Weighted cluster bounds for the Hubbard model with exchange on a chain with hexagons and six sites per cell at n = 1/2

Spin-½ electrons move on an infinite one-dimensional lattice with sites A, B, C, D, E and F in each cell. Each cell's bonds, with the far end's cell offset in brackets, are of four types:
  α: A–B, C–F
  β: A–E, D–F, D–A(1), E–F(1)
  γ: B–C
  δ: D–E
Coordination numbers are 3 for A, D, E and F, and 2 for B and C.

  H = Σ_bonds [−t T_ij + J S_i·S_j] + Σ_sites U d_i,

with T_ij = Σ_σ (c†_iσ c_jσ + h.c.), n_i = n_i↑ + n_i↓, d_i = n_i↑ n_i↓ and S_i the spin at i. Here t = 1, J = 0.5 and U = 8. There are n = 1/2 electrons per site, or 3 per cell, and e is the ground-state energy per site. How well do clusters of 2 to 7 sites bound e from below?

Bounds are rounded outwards (lower ones down, upper ones up), and levels are rounded down unless marked “about”. Unless stated otherwise, gaps and percentages come from the printed numbers.

Single bonds. Sharing each site's terms equally among its bonds writes H − μ Σ n_i, with μ = −1.5, as a sum of two-site operators h.
  α, 2 per cell (1 = A, 2 = B): h = −T_12 + 0.5 S_1·S_2 + (8/3) d_1 + 4 d_2 + 0.5 n_1 + 0.75 n_2. With N = 0 to 4 electrons the lowest levels are 0, 0.625 − 0.125√65 ≥ −0.3828, −0.0281, 125/24 − (1/24)√937 ≥ 3.9328 and 55/6.
  β, 4 per cell (1 = A, 2 = E): h = −T_12 + 0.5 S_1·S_2 + (8/3)(d_1 + d_2) + 0.5(n_1 + n_2). The levels are 0, −0.5, −0.3668, 19/6 and 22/3.
  γ, 1 per cell (1 = B, 2 = C): h = −T_12 + 0.5 S_1·S_2 + 4(d_1 + d_2) + 0.75(n_1 + n_2). The levels are 0, −0.25, 3.3125 − 0.0625√2249 ≥ 0.3485, 5.25 and 11.
  δ, 1 per cell (1 = D, 2 = E): the same h as β.
A cell has ⟨Σ n_i⟩ = 3, so e ≥ [2 × (−0.3828) + 4 × (−0.5) − 0.25 − 0.5 − 1.5 × 3]/6 ≥ −1.3360.

Upper bounds come from trial states. Uncorrelated sites, filled at random so as to minimize just the on-site terms, have energy 0. A Hartree–Fock state in a doubled cell (local spins up to 0.24, hardly any net spin) gives e ≤ −0.7293. Matrix-product states of bond dimension 16, 40 and 100 give e ≤ −0.8049, −0.8351 and −0.8444. A gap is the distance from a lower bound to −0.8444, relative to the energy 0.8444 gained over the uncorrelated sites.

Anderson's clusters. Averaging a ground state over the lattice's symmetries keeps its energy and gives equivalent terms equal means. The equivalent sites are A ~ F, B ~ C and D ~ E. So if a cluster operator h has the same total coefficient, for each type of term, as one cell of H − μ Σ n_i, then 6e − 3μ = ⟨h⟩, which is at least the lowest level λ of h over all sectors of particle number and Sᶻ. Each bound has its own best μ, and a cluster's means refer to a mixture of the lowest states of h with the right density. Several clusters (I, II, …) may share h, and then their λ add. In equal sharing, each of them counts once for every symmetric copy that it has per cell. The table gives the lower bound on e when each total is shared equally, and when the shares are optimized. Sites are named by position, so B1 is site B of cell 1.
row | sites | shape | bonds | largest sector | equal weights | optimized | gap | seconds
(a) | A0 B0 C0; A0 D0 E0; A0 B0 E0 | path; path; path | 1α 1γ; 1β 1δ; 1α 1β | 9 | −1.2699 | −1.1978 | 42% | 0.2
(b) | A0 B0 C0 E0; A0 D0 E0 F1; D0 A1 B1 E1 | path; star; star | 1α 1β 1γ; 2β 1δ; 1α 2β | 36 | −1.2692 | −1.1615 | 38% | 0.4
(c) | A0 B0 C0 D0 E0; A0 D0 E0 D1 F1 | path; tree | 1α 1β 1γ 1δ; 3β 1δ | 100 | −1.1937 | −1.0864 | 29% | 0.4
(d) | A0 B0 C0 D0 E0; A0 E0 C1 D1 F1 | path; tree | 1α 1β 1γ 1δ; 1α 3β | 100 | −1.1501 | −1.0854 | 29% | 0.4
(e) | D0 E0 A1 B1 C1 E1; A0 B0 C0 D0 E0 F1 | tree; tree | 1α 2β 1γ 1δ; 1α 2β 1γ 1δ | 400 | −1.1292 | −1.0372 | 23% | 2
(f) | D0 E0 A1 B1 C1 E1; A0 D0 E0 C1 D1 F1 | tree; tree | 1α 2β 1γ 1δ; 1α 3β 1δ | 400 | −1.1006 | −1.0208 | 21% | 1
(g) | A0 D0 E0 B1 C1 D1 F1 | tree | 1α 3β 1γ 1δ | 1225 | −1.1075 | −0.9991 | 18% | 2
With equal weights (g) loses to some smaller cluster. Optimized, (c) with 5 sites beats every equal-weight row.

Number the sites as listed, from 1. Row (g) has bonds α 57, β 13 37 67, γ 45, δ 23. In its certificate, at μ = −0.85, h is the sum over rows of the coefficient times the average of the operators.
operators | equal share | mean at equal shares (uncertified) | optimized coefficient, rounded
T_ij on β bonds, total −4:
  T_13 | 1/3 | 0.96 | −0.79
  T_37 | 1/3 | 0.64 | −2.28
  T_67 | 1/3 | 0.92 | −0.93
d_i on A and F, total 16:
  d_1 | 1/2 | 0.01 | 1.8
  d_7 | 1/2 | 0.04 | 14.2
d_i on B and C, total 16:
  d_4 | 1/2 | 0.0008 | 2.58
  d_5 | 1/2 | 0.02 | 13.42
d_i on D and E, total 16:
  d_2 | 1/3 | 0.01 | 2.49
  d_3 | 1/3 | 0.05 | 11.69
  d_6 | 1/3 | 0.01 | 1.82
S_i·S_j on β bonds, total 2:
  S_1·S_3 | 1/3 | −0.13 | 0.28
  S_3·S_7 | 1/3 | −0.08 | 1.39
  S_6·S_7 | 1/3 | −0.11 | 0.33
n_i on A and F, total 1.7:
  n_1 | 1/2 | 0.44 | 0.19
  n_7 | 1/2 | 0.67 | 1.51
n_i on B and C, total 1.7:
  n_4 | 1/2 | 0.23 | 0.41
  n_5 | 1/2 | 0.60 | 1.29
n_i on D and E, total 1.7:
  n_2 | 1/3 | 0.47 | 0.3
  n_3 | 1/3 | 0.71 | 1.37
  n_6 | 1/3 | 0.41 | 0.03
The terms that leave no choice add −2 T_57 − T_45 − T_23 + S_5·S_7 + 0.5 S_4·S_5 + 0.5 S_2·S_3.
With 0, 1, 2, … electrons the lowest levels are about 0.00, −2.10, −3.31, −3.444, −3.445, −3.11, −2.33, −0.95, 1.10, 3.83, 7.03, 11.44, 24.27, 40.15, 58.20. The proved minimum gives e ≥ [−3.4446 − 0.85 × 3]/6 = −0.9991. Equal weights let ⟨n_5⟩ exceed ⟨n_4⟩ by 0.37, and the optimum brings both to about 0.44.

Reweighting (g) gains 0.1084, or 41% of its gap at equal weights. By the unrounded bounds of separate runs, reweighting only n_i gives 50% of that gain, only d_i gives 45%, only T_ij gives 11% and only S_i·S_j gives 2%. Reweighting all but n_i gives 73%, all but d_i gives 70%, all but T_ij gives 77% and all but S_i·S_j gives 98%.

The gap 0.1547 of (g) splits among the terms of H by the difference of their uncertified means:
term | coefficient per site | mean in the bound | in the best trial state | part of the gap
T_ij on α bonds | −1/3 | 0.7677 | 0.7412 | 0.009
T_ij on β bonds | −2/3 | 0.7793 | 0.6982 | 0.054
T_ij on γ bonds | −1/6 | 0.7267 | 0.6174 | 0.018
T_ij on δ bonds | −1/6 | 0.8187 | 0.3473 | 0.079
d_i on D and E | 8/3 | 0.0142 | 0.0084 | −0.015
S_i·S_j on β bonds | 1/3 | −0.0967 | −0.0825 | 0.005
S_i·S_j on δ bonds | 1/12 | −0.1026 | −0.0271 | 0.006
Four smaller terms, not listed, make up −0.001.

Result: −0.9991 ≤ e ≤ −0.8444, a gap of 18%. The lower bound comes from row (g), as worked above. The best mean-field energy found, −0.7293, is too high by 0.1151 to 0.2698.